Is there a complete gap above band 1 of a rectangular lattice with plane group pm?

An atom in the infinite continuum has H = −∇² + V with

V = −0.5 cos x + 0.3 sin y + 0.4 cos x cos y.

The coordinates are the phases bᵢ·r of the cell's reciprocal basis, so ∇² = ∂x² + 1.5∂y², with energies in units of ħ²b₁²/2m. Reciprocal vectors G = (h, j) have integer entries, and |G|² = h² + 1.5j². Bound Δ = min E₂(k) − max E₁(k), over the whole Brillouin zone of the primitive cell.

Bounds are rounded outwards (lower ones down, upper ones up), and squared distances are rounded up. Percentages and bounds on Δ come from the printed numbers, unless marked “before rounding” or “by slope”.

Term by term V ≥ −(0.5×1 + 0.3×1 + 0.4×1) = −1.2, and subdividing the cell proves V ≥ v = −1.01. Treated as separate oscillators (uncertified), the wells give Δ ≈ 1.2.

well at (in units of π) | per primitive cell | V | curvatures κ | quanta √(2κ) | lowest level
(0, 1.20) | 1 | −1.00 | 0.750, 0.820 | 1.22, 1.28 | 0.25

Symmetry and time reversal leave 1/4 of the zone, a quadrilateral with corners Γ = (0, 0), X = (1/2, 0), Y = (0, 1/2) and S = (1/2, 1/2), where |k|² ≤ 5/8. Plane waves up to a cutoff give upper bounds. On the rest H(k) ≥ d(G) = (|G| − |k|max)² − 1.01. If every d exceeds 1.1, subtracting Σ V|G⟩⟨G|V/(d − 1.1) over them (Schur) gives a lower matrix, whose levels below 1.1 are lower bounds at every k. Where a coarse search puts the edges, the two matrices give:

G² up to | waves | least d | E₁ at S | E₂ at Y
4 | 11 | (√5.5 − 0.791)² − 1.01 ≈ 1.4 | [0.012, 0.157] | [0.371, 0.411]
9 | 23 | (√10 − 0.791)² − 1.01 ≈ 4.6 | [0.1385, 0.1397] | [0.40284, 0.40304]
17.5 | 51 | (√22 − 0.791)² − 1.01 ≈ 14.2 | [0.138933, 0.138935] | [0.402937, 0.402938]

With 51 waves, the symmetry points and corners show that Δ ≤ 0.403 − 0.138 = 0.265:

k | levels for V = 0 | E₁ | E₂
Γ | 0, 1 (×2) | [−0.163, −0.162] | [0.945, 0.946]
X | 1/4 (×2) | [−0.080, −0.079] | [0.421, 0.422]
Y | 3/8 (×2) | [0.067, 0.068] | [0.402, 0.403]
S | 5/8 (×4) | [0.138, 0.139] | [0.521, 0.522]

In between, use that H(k) − |k|² is affine in k. Cut the domain into six cells and freeze the lowest state of each centre. Its energy is at least E₁ and convex in k, so the corners prove E₁ ≤ 0.229:

corners | top Ritz value there
Γ, Y, (1/4, 1/4) | −0.140, 0.172, −0.031
Γ, X, (1/4, 1/4) | −0.126, 0.000, −0.038
(1/4, 1/4), Y, (1/4, 1/2) | 0.012, 0.114, 0.138
(1/4, 1/4), (1/4, 1/2), S | 0.019, 0.139, 0.216
(1/4, 1/4), X, (1/2, 1/4) | −0.004, −0.059, 0.017
(1/4, 1/4), (1/2, 1/4), S | 0.002, 0.020, 0.229

For E₂, cut the domain afresh, and in each cell add to the lower matrix a large multiple of the projector on the centre's lowest state. That has rank one, so the least eigenvalue μ is still at most E₂. For any point c, μ − |k − c|² is concave in k, so its least value at the corners bounds the whole cell. With rounded entries this gives E₂ ≥ 0.329:

corners | μ there | c | squared distance to c | least difference
Γ, (0, 1/4), (1/4, 1/4) | 0.942, 0.719, 0.636 | (1/4, 1/4) | 0.157, 0.063, 0 | 0.636
Γ, X, (1/4, 1/4) | 0.913, 0.346, 0.646 | X | 0.250, 0, 0.157 | 0.346
(0, 1/4), Y, (1/4, 1/4) | 0.715, 0.329, 0.640 | Y | 0.094, 0, 0.157 | 0.329
(1/4, 1/4), Y, S | 0.634, 0.371, 0.475 | (0.15, 0.5) | 0.104, 0.023, 0.123 | 0.348
(1/4, 1/4), X, (1/2, 1/4) | 0.617, 0.408, 0.490 | (0.5, 0.02) | 0.142, 0.001, 0.080 | 0.407
(1/4, 1/4), (1/2, 1/4), S | 0.608, 0.491, 0.443 | (0.5, 0.44) | 0.117, 0.055, 0.006 | 0.436

Conversely, E₁ ≥ 0.13893388 at S and E₂ ≤ 0.40293709 at Y, so Δ ≤ 0.26400321. The slack is the distance to that, as a share of its size. Now bisect the worst cell repeatedly, each half keeping its parent's bound if that is better. Here the corner values and distances aren't rounded. For comparison, the last column uses only that √(E + 1.01) has slope at most 1 in k, with at least as many cells.

cells | max E₁ ≤ | min E₂ ≥ | Δ ≥ | slack | time | Δ ≥, by slope
2 + 2 | 0.331 | 0.289 | −0.042 | 116% | 12 ms | −1.438
6 + 6 | 0.229 | 0.329 | 0.100 | 62% | 49 ms | −0.654
24 + 24 | 0.1405 | 0.4001 | 0.2596 | 1.7% | 0.2 s | −0.138
100 + 100 | 0.13893403 | 0.40293706 | 0.26400303 | 6.8×10⁻⁵% | 1.0 s | 0.147

So 0.26400303 ≤ Δ ≤ 0.26400321, and the gap is complete. Before rounding, the cutoff's uncertainty in the two levels behind the upper bound makes up nearly all of this interval. Discarding the cells whose bounds rule them out puts the maximum within 0.004 of S and the minimum within 0.00098 of Y, up to symmetry, so the gap is indirect. The oscillator estimate is about 4.5 times the gap.

The same proof at other depths gives:

V scaled by | max E₁ | min E₂ | Δ
0.25 | [0.513, 0.514] | [0.307, 0.308] | [−0.207, −0.205]
0.5 | [0.395, 0.396] | [0.355, 0.356] | [−0.041, −0.039]
0.75 | [0.269, 0.271] | [0.392, 0.394] | [0.121, 0.125]
1 | [0.13893388, 0.13893403] | [0.40293706, 0.40293709] | [0.26400303, 0.26400321]

The gap opens between 0.5 and 0.75 times this depth.